Adding strictly correlated electrons to 9 sites of a square lattice

A finite lattice model has any number of electrons, at most one per site. The sites are A (1,0), B (0,1), C (1,1), D (2,1), E (3,1), F (1,2), G (2,2), H (0,3), J (1,3):

    A
  B C D E
    F G
  H J

The softened Coulomb pair energy 200/√(r² + 1) is rounded to w = 141, 115, 89, 82, 67, 63, 60, 53 at squared distances r² = 1, 2, 4, 5, 8, 9, 10, 13. For 0 ≤ x ≤ 0.9 the mean occupations are ρ = A 0.5, B 0.5, C 0.9, D 0.5, E 0.1 + x, F 0.4, G 0.4, H x, J 0.3. A plan is a mixture of configurations (lists of occupied sites) with these means, and V(x) is the least mean repulsion of any plan.

The pair energies are
    B   C   D   E   F   G   H   J
A 115 141 115  82  89  82  60  63
B     141  89  63 115  82  89  82
C         141  89 141 115  82  89
D             141 115 141  67  82
E                  82 115  53  67
F                     141 115 141
G                          82 115
H                             141

Lower bounds. For a potential u on the sites, let c be the least of repulsion minus summed u over the 512 configurations. Averaging over a plan gives V(x) ≥ c + Σ u_i ρ_i(x), a line of slope u_E + u_H. Each u below is optimal at the stated x, and a configuration that attains c is in brackets.
1. At x = 0, u = (331, 331, 421, 371, 267, 371, 352, 224, 267) has c = 638 − 1404 = −766 (ABDF) and Σuρ = 1291.4 + 491x, so V ≥ 525.4 + 491x.
2. At x = 0.9, u = (473, 483, 592, 565, 447, 568, 535, 432, 475) has c = 1390 − 2968 = −1578 (ABDEFH) and Σuρ = 1921.7 + 879x, so V ≥ 343.7 + 879x.
3. Lines 1 and 2 cross at x ≈ 0.47, where u = (386, 393, 497, 471, 360, 471, 438, 310, 353) has c = 934 − 2024 = −1090 (ACEFH) and Σuρ = 1577.8 + 670x, so V ≥ 487.8 + 670x.
4. Lines 1 and 3 cross at x ≈ 0.21, where u = (379, 386, 478, 445, 339, 452, 424, 305, 339) has c = 638 − 1662 = −1024 (ABDF) and Σuρ = 1521.2 + 644x, so V ≥ 497.2 + 644x.
5. Lines 2 and 3 cross at x ≈ 0.69, where u = (391, 401, 498, 482, 364, 486, 453, 334, 378) has c = 922 − 2061 = −1139 (ABDGH) and Σuρ = 1610.6 + 698x, so V ≥ 471.6 + 698x.
6. Lines 1 and 4 cross at x ≈ 0.18, where u = (331, 331, 421, 395, 291, 395, 376, 248, 291) has c = 638 − 1452 = −814 (ABDF) and Σuρ = 1332.2 + 539x, so V ≥ 518.2 + 539x.
7. Lines 3 and 4 cross at x ≈ 0.36, where u = (384, 391, 488, 455, 344, 462, 429, 310, 344) has c = 638 − 1692 = −1054 (ABDF) and Σuρ = 1548.2 + 654x, so V ≥ 494.2 + 654x.
8. Lines 3 and 5 cross at x ≈ 0.58, where u = (391, 401, 498, 478, 360, 472, 439, 320, 354) has c = 922 − 2029 = −1107 (ABDGH) and Σuρ = 1589.8 + 680x, so V ≥ 482.8 + 680x.
9. Lines 2 and 5 cross at x ≈ 0.71, where u = (461, 471, 568, 553, 435, 556, 523, 432, 475) has c = 1390 − 2908 = −1518 (ABDEFH) and Σuρ = 1871.3 + 867x, so V ≥ 353.3 + 867x.
10. Lines 5 and 8 cross at x ≈ 0.62, where u = (391, 401, 498, 478, 360, 482, 449, 330, 374) has c = 922 − 2049 = −1127 (ABDGH) and Σuρ = 1603.8 + 690x, so V ≥ 476.8 + 690x.

Upper bounds. At both ends, and wherever the highest line changes, a plan attains it:
x = 0: 0.3 BCDJ + 0.2 ACG + 0.1 ABDF + 0.1 ACEF + 0.1 ACFG + 0.1 BCG + 0.1 CDF costs 0.3·624 + 0.2·338 + 0.1·638 + 0.1·624 + 0.1·709 + 0.1·338 + 0.1·397 = 525.4.
Lines 1 and 6, x = 7.2/48 = 0.15: 0.25 BCDJ + 0.15 ACEF + 0.15 ACGH + 0.1 ABDF + 0.1 BCEG + 0.1 CDF + 0.05 ACFG + 0.05 ACGJ + 0.05 BCDG costs 0.25·624 + 0.15·624 + 0.15·562 + 0.1·638 + 0.1·605 + 0.1·397 + 0.05·709 + 0.05·605 + 0.05·709 = 599.05.
Lines 6 and 4, x = 21/105 = 0.2: 0.3 ACEF + 0.3 BCDJ + 0.2 ACGH + 0.1 BCDG + 0.1 BDFG costs 0.3·624 + 0.3·624 + 0.2·562 + 0.1·709 + 0.1·683 = 626.
Lines 4 and 7, x = 3/10 = 0.3: 0.3 BCDJ + 0.2 ACEGH + 0.1 ABDF + 0.1 ACEF + 0.1 ACFG + 0.1 BCEF + 0.1 CDGH costs 0.3·624 + 0.2·901 + 0.1·638 + 0.1·624 + 0.1·709 + 0.1·631 + 0.1·628 = 690.4.
Lines 7 and 3, x = 6.4/16 = 0.4: 0.3 ACEGH + 0.3 BCDJ + 0.1 ACEF + 0.1 ACEFH + 0.1 BCDF + 0.1 BDFG costs 0.3·901 + 0.3·624 + 0.1·624 + 0.1·934 + 0.1·742 + 0.1·683 = 755.8.
Lines 3 and 8, x = 5/10 = 0.5: 0.3 ACEGH + 0.2 ACEFH + 0.2 BCDJ + 0.1 BCDEJ + 0.1 BCDF + 0.1 BDFG costs 0.3·901 + 0.2·934 + 0.2·624 + 0.1·984 + 0.1·742 + 0.1·683 = 822.8.
Lines 8 and 10, x = 6/10 = 0.6: 0.3 ACEFH + 0.2 ACEGH + 0.2 BCDEJ + 0.1 BCDGH + 0.1 BCDJ + 0.1 BDFG costs 0.3·934 + 0.2·901 + 0.2·984 + 0.1·1029 + 0.1·624 + 0.1·683 = 890.8.
Lines 10 and 5, x = 5.2/8 = 0.65: 0.3 ACEFH + 0.25 BCDEJ + 0.15 ACEGH + 0.1 BCDGH + 0.05 ABDGJ + 0.05 BCEGH + 0.05 BDFG + 0.05 CDFH costs 0.3·934 + 0.25·984 + 0.15·901 + 0.1·1029 + 0.05·966 + 0.05·911 + 0.05·683 + 0.05·661 = 925.3.
Lines 5 and 9, x = 118.3/169 = 0.7: 0.3 ACEFH + 0.3 BCDEJ + 0.1 ACEGH + 0.1 ADFGH + 0.1 BCDGH + 0.1 BCEGH costs 0.3·934 + 0.3·984 + 0.1·901 + 0.1·1007 + 0.1·1029 + 0.1·911 = 960.2.
Lines 9 and 2, x = 9.6/12 = 0.8: 0.2 ACEFH + 0.2 BCDEJ + 0.1 ABDEFH + 0.1 ACEGH + 0.1 ACEGHJ + 0.1 BCDGH + 0.1 BCEGH + 0.1 CDEFH costs 0.2·934 + 0.2·984 + 0.1·1390 + 0.1·901 + 0.1·1376 + 0.1·1029 + 0.1·911 + 0.1·1026 = 1046.9.
x = 0.9: 0.2 ACEGH + 0.2 BCDEHJ + 0.1 ABDEFH + 0.1 ACEFGH + 0.1 ACEFH + 0.1 BCDEJ + 0.1 BCEGH + 0.1 CDEFH costs 0.2·901 + 0.2·1416 + 0.1·1390 + 0.1·1469 + 0.1·934 + 0.1·984 + 0.1·911 + 0.1·1026 = 1134.8.
Mixing neighbouring plans attains it in between, so V is exact throughout. Its greatest sag below its end-to-end chord is 41.16, and relative to that the largest gap was 112% with 2 lines, 9.6% with 3, 7.5% with 4, 4.0% with 5, 2.7% with 6 to 8 and 0.54% with 9.

At a kink two potentials are optimal, so their difference stops a combination of counts n from fluctuating:
x | slope | in every optimal plan
0.15 | 491 → 539 | n(DEFGHJ) = 2
0.2 | 539 → 644 | 57n(CFH) + 55n(B) + 50n(D) + 48n(AEGJ) = 210, and also n(BCFH) = 2
0.3 | 644 → 654 | 2n(CDF) + n(ABEGHJ) = 6
0.4 | 654 → 670 | 16n(DE) + 9n(CFGJ) + 2n(AB) = 36, and also n(DE) = 1
0.5 | 670 → 680 | 10n(H) + 8n(B) + 7n(D) + 5n(A) + n(CFGJ) = 17, and also n(BH) = 1
0.6 | 680 → 690 | 2n(J) + n(FGH) = 2
0.65 | 690 → 698 | n(DEFGHJ) = 3
0.7 | 698 → 867 | 98n(H) + 97n(J) + 71n(DE) + 70n(ABCFG) = 379, and also n(HJ) = 1
0.8 | 867 → 879 | 2n(C) + n(ABDEFG) = 5
For any bias b between 698 and 867, V(x) − bx is least at x = 0.7. Of the slope's overall rise of 388, the kinks where the total number is sharp carry 105 at x = 0.2 (four electrons) and 169 at x = 0.7 (five electrons).